A one-particle bond with moving nuclei: masses 200, 100 and 1 and charges 1, 1 and −1

In the 3D continuum (ħ = 1), three particles with masses 200, 100 and 1 and charges 1, 1 and −1 have
H = p₁²/400 + p₂²/200 + p₃²/2 + 1/r₁₂ − 1/r₁₃ − 1/r₂₃.
E is the bottom of the spectrum at zero total momentum.

Final and intermediate bounds are rounded outwards (lower ones down, upper ones up) unless uncertified, with their coefficients and those of P rounded in the safe direction. Gaps come from the printed bounds.

1. Trial states. Any state's mean energy bounds E from above. With R = r₁₂, take ψ² = Rⁿ exp(−r₁₃ − r₂₃ − (b − 1)R). Integrating out particle 3 leaves R the weight (3 + 3R + R²)Rⁿ⁺²e^(−bR), and a factor 1/r₁₃ replaces the bracket by 3 + 3R. Below, the integrals are in units of n!/bⁿ⁺¹. By parts, ψ = e^(−F) has ⟨pᵢ²⟩ = ⟨∇ᵢ²F⟩/2. With ⟨1/r₂₃⟩ = ⟨1/r₁₃⟩, that gives ⟨p₃²⟩ = ⟨1/r₁₃⟩ and ⟨p₁²⟩ = ⟨p₂²⟩ = ⟨2/r₁₃ + 2(b − 1)/R − n/R²⟩/4. The kinetic energy is T = 0.50375⟨1/r₁₃⟩ + (2(b − 1)⟨1/R⟩ − n⟨1/R²⟩)/(1600/3), and the net attraction is V = 2⟨1/r₁₃⟩ − ⟨1/R⟩. The best dilation gives −V²/(4T). A scan up to n = 24 suggests the last of these:
n = 0, b = 1.1: the norm is 6/1.1² + 18/1.1³ + 24/1.1⁴ ≈ 34.87467, and ⟨1/r₁₃⟩ ≈ (6/1.1² + 18/1.1³)/34.87467 ≈ 0.529965 and ⟨1/R⟩ ≈ (3/1.1 + 6/1.1² + 6/1.1³)/34.87467 ≈ 0.349647.
So T ≤ 0.26711, V ≥ 0.71028 and E ≤ −0.71028²/(4·0.26711) ≤ −0.4721.
n = 7, b = 4: the norm is 216/4² + 2160/4³ + 7920/4⁴ = 78.1875, and ⟨1/r₁₃⟩ ≈ (216/4² + 2160/4³)/78.1875 ≈ 0.604317, ⟨1/R⟩ ≈ (24/4 + 216/4² + 720/4³)/78.1875 ≈ 0.393285 and ⟨1/R²⟩ ≈ (3 + 24/4 + 72/4²)/78.1875 ≈ 0.172662.
So T ≤ 0.30659, V ≥ 0.81534 and E ≤ −0.81534²/(4·0.30659) ≤ −0.5420.
n = 22, b = 9.6: the norm is 1656/9.6² + 41400/9.6³ + 358800/9.6⁴ ≈ 107.0066, and ⟨1/r₁₃⟩ ≈ (1656/9.6² + 41400/9.6³)/107.0066 ≈ 0.60522, ⟨1/R⟩ ≈ (69/9.6 + 1656/9.6² + 13800/9.6³)/107.0066 ≈ 0.38086 and ⟨1/R²⟩ ≈ (3 + 69/9.6 + 552/9.6²)/107.0066 ≈ 0.15118.
So T ≤ 0.31093, V ≥ 0.82958 and E ≤ −0.82958²/(4·0.31093) ≤ −0.5533.

2. Fixed nuclei, from below. Dropping p₁² and p₂² can only lower E (Brattsev and Epstein). With r₁ and r₂ for r₁₃ and r₂₃, E is at least the least value of ε + 1/R, where ε is the lowest level of h = −∇²/2 − 1/r₁ − 1/r₂ with centres R apart. Put ξ = (r₁ + r₂)/R, η = (r₂ − r₁)/R, x = η² and ψ = (ξ + c)^σ·e^(−pξ)P(x), with σ = 2R/(2p) − 1. Then hψ/ψ + 2p²/R² = (GP/P − f)/(2r₁r₂), where y = 1/(ξ + c),
f = σ[2pc + σ + 1 − 2(p(c² − 1) + cσ)y + (σ − 1)(c² − 1)y²] and GP = (1 − x)(p²P − 2P′ − 4xP″) + 4xP′.
By Barta's inequality, P > 0 and GP ≥ P·max f prove that h is at least −2p²/R². P comes from the power series, and a polynomial is nonnegative on [0, 1] if its coefficients' running sums are.
R = 1.6, p = 1.25: σ = 3.2/2.5 − 1 = 0.28, and c = 0.9 gives f ≤ 0.989 − 0.008y + 0.039y² ≤ 0.996 for 0 < y ≤ 1/1.9. P = 1 + 0.283x + 0.024x² has GP − 0.996P = 0.0005 + 0.0078195x + 0.0514085x² − 0.0375x³ ≥ 0. So R²ε ≥ −3.125.
R = 3.1, p = 2.09: σ = 6.2/4.18 − 1 ≈ 0.48325, and c = 0.9 gives f ≤ 2.535 − 0.036y + 0.048y² ≤ 2.535 for 0 < y ≤ 1/1.9. P = 1 + 0.91x + 0.23x² has GP − 2.535P = 0.0131 + 0.000021x + 1.046642x² − 1.004663x³ ≥ 0. So R²ε ≥ −8.7362.
R = 8, p = 4.51: σ = 16/9.02 − 1 ≈ 0.77384, and c = 0.9 gives f ≤ 7.655 + 0.249y + 0.034y² ≤ 7.796 for 0 < y ≤ 1/1.9. P = 1 + 6.272x + 7.997x² + 4.422x³ + 1.402x⁴ has GP − 7.796P = 0.0001 + 0.0044952x + 0.0220605x² + 0.0222305x³ + 28.586906x⁴ − 28.5168202x⁵ ≥ 0. So R²ε ≥ −40.6802.

3. Between those distances. R²ε is concave, since in units of R the operator R²h is linear in R. So it lies above its chords, and for U = ε + 1/R:
R ≤ 0.73: the united atom gives R²ε ≥ −2R², and U ≥ −0.631.
0.73 to 1.6: R²ε ≥ 0.662 − 2.367R, so U ≥ 0.662/R² − 1.367/R ≥ −0.706, with the minimum at R ≈ 0.969.
1.6 to 3.1: R²ε ≥ 2.860 − 3.741R, so U ≥ 2.860/R² − 2.741/R ≥ −0.657, with the minimum at R ≈ 2.09.
3.1 to 8: R²ε ≥ 11.475 − 6.520R, so U ≥ 11.475/R² − 5.52/R ≥ −0.664, with the minimum at R ≈ 4.16.
R ≥ 8: ε rises with R (Lieb and Simon), so U ≥ −40.6802/8² ≥ −0.636.
So E ≥ −0.706.

Result: −0.706 ≤ E ≤ −0.5533. The gap is 27.6% of the trial state's total binding, 0.5533. The continuum starts with the atom of particles 1 and 3, at −(200/201)·1²/2 = −100/201. So the system is bound by at least 0.0557, which the state with n = 0 fails to prove. The exact fixed-nucleus curve, which guided each R and p, would give −0.603 as the lower bound (uncertified).

Second case. Three particles with masses 200, 100 and 1 and charges 1.1, 1.1 and −1 have
H = p₁²/400 + p₂²/200 + p₃²/2 + 1.21/r₁₂ − 1.1/r₁₃ − 1.1/r₂₃.

1. Trial states. The kinetic energy is T = 0.50375⟨1/r₁₃⟩ + (2(b − 1)⟨1/R⟩ − n⟨1/R²⟩)/(1600/3), and the net attraction is V = 2.2⟨1/r₁₃⟩ − 1.21⟨1/R⟩. The best dilation gives −V²/(4T). A scan up to n = 24 suggests the last of these:
n = 0, b = 1.04: the norm is 6/1.04² + 18/1.04³ + 24/1.04⁴ ≈ 42.0646, and ⟨1/r₁₃⟩ ≈ (6/1.04² + 18/1.04³)/42.0646 ≈ 0.51229 and ⟨1/R⟩ ≈ (3/1.04 + 6/1.04² + 6/1.04³)/42.0646 ≈ 0.32726.
So T ≤ 0.25812, V ≥ 0.73105 and E ≤ −0.73105²/(4·0.25812) ≤ −0.5176.
n = 7, b = 3.6: the norm is 216/3.6² + 2160/3.6³ + 7920/3.6⁴ ≈ 110.1166, and ⟨1/r₁₃⟩ ≈ (216/3.6² + 2160/3.6³)/110.1166 ≈ 0.571784, ⟨1/R⟩ ≈ (24/3.6 + 216/3.6² + 720/3.6³)/110.1166 ≈ 0.352040 and ⟨1/R²⟩ ≈ (3 + 24/3.6 + 72/3.6²)/110.1166 ≈ 0.138237.
So T ≤ 0.28966, V ≥ 0.83195 and E ≤ −0.83195²/(4·0.28966) ≤ −0.5973.
n = 23, b = 9.3: the norm is 1800/9.3² + 46800/9.3³ + 421200/9.3⁴ ≈ 135.3010, and ⟨1/r₁₃⟩ ≈ (1800/9.3² + 46800/9.3³)/135.3010 ≈ 0.583845, ⟨1/R⟩ ≈ (72/9.3 + 1800/9.3² + 15600/9.3³)/135.3010 ≈ 0.354380 and ⟨1/R²⟩ ≈ (3 + 72/9.3 + 600/9.3²)/135.3010 ≈ 0.130665.
So T ≤ 0.29951, V ≥ 0.85565 and E ≤ −0.85565²/(4·0.29951) ≤ −0.6111.

2. Fixed nuclei, from below. With r₁ and r₂ for r₁₃ and r₂₃, in units of length 10/11, E is at least 1.21 times the least value of ε + 1.1/R, where ε is the lowest level of h = −∇²/2 − 1/r₁ − 1/r₂ with centres R apart.
R = 1.5, p = 1.19: σ = 3/2.38 − 1 ≈ 0.26050, and c = 0.9 gives f ≤ 0.887 − 0.004y + 0.037y² ≤ 0.896 for 0 < y ≤ 1/1.9. P = 1 + 0.26x + 0.02x² has GP − 0.896P = 0.0001 + 0.039126x + 0.042216x² − 0.028322x³ ≥ 0. So R²ε ≥ −2.8322.
R = 3.2, p = 2.14: σ = 6.4/4.28 − 1 ≈ 0.49533, and c = 0.9 gives f ≤ 2.649 − 0.038y + 0.048y² ≤ 2.649 for 0 < y ≤ 1/1.9. P = 1 + 0.965x + 0.256x² has GP − 2.649P = 0.0006 + 0.001429x + 1.1949196x² − 1.1723776x³ ≥ 0. So R²ε ≥ −9.1592.
R = 9.6, p = 5.31: σ = 19.2/10.62 − 1 ≈ 0.80791, and c = 0.927 gives f ≤ 9.415 − 0.003y + 0.022y² ≤ 9.420 for 0 < y ≤ 1/1.927. P = 1 + 9.38x + 17x² + 13.1x³ + 5.69x⁴ + 1.63x⁵ has GP − 9.420P = 0.0161 + 0.203718x + 1.714282x² − 1.80679x³ + 0.447099x⁴ + 49.469234x⁵ − 45.959643x⁶ ≥ 0. So R²ε ≥ −56.3922.

3. Between those distances. R²ε is concave, since in units of R the operator R²h is linear in R. So it lies above its chords, and for U = ε + 1.1/R:
R ≤ 0.77: the united atom gives R²ε ≥ −2R², and U ≥ −0.572.
0.77 to 1.5: R²ε ≥ 0.551 − 2.256R, so U ≥ 0.551/R² − 1.156/R ≥ −0.607, with the minimum at R ≈ 0.953.
1.5 to 3.2: R²ε ≥ 2.750 − 3.722R, so U ≥ 2.750/R² − 2.622/R ≥ −0.625, with the minimum at R ≈ 2.10.
3.2 to 9.6: R²ε ≥ 14.46 − 7.381R, so U ≥ 14.46/R² − 6.281/R ≥ −0.683, with the minimum at R ≈ 4.60.
R ≥ 9.6: ε rises with R (Lieb and Simon), so U ≥ −56.3922/9.6² ≥ −0.612.
So E ≥ −1.21·0.683 ≥ −0.8265.

Result: −0.8265 ≤ E ≤ −0.6111. The gap is 35.2% of the trial state's total binding, 0.6111. The continuum starts with the atom of particles 1 and 3, at −(200/201)·1.1²/2 = −121/201. So the system is bound by at least 0.00910, which the states with n = 0 and n = 7 fail to prove. The exact fixed-nucleus curve would give −0.672 as the lower bound (uncertified).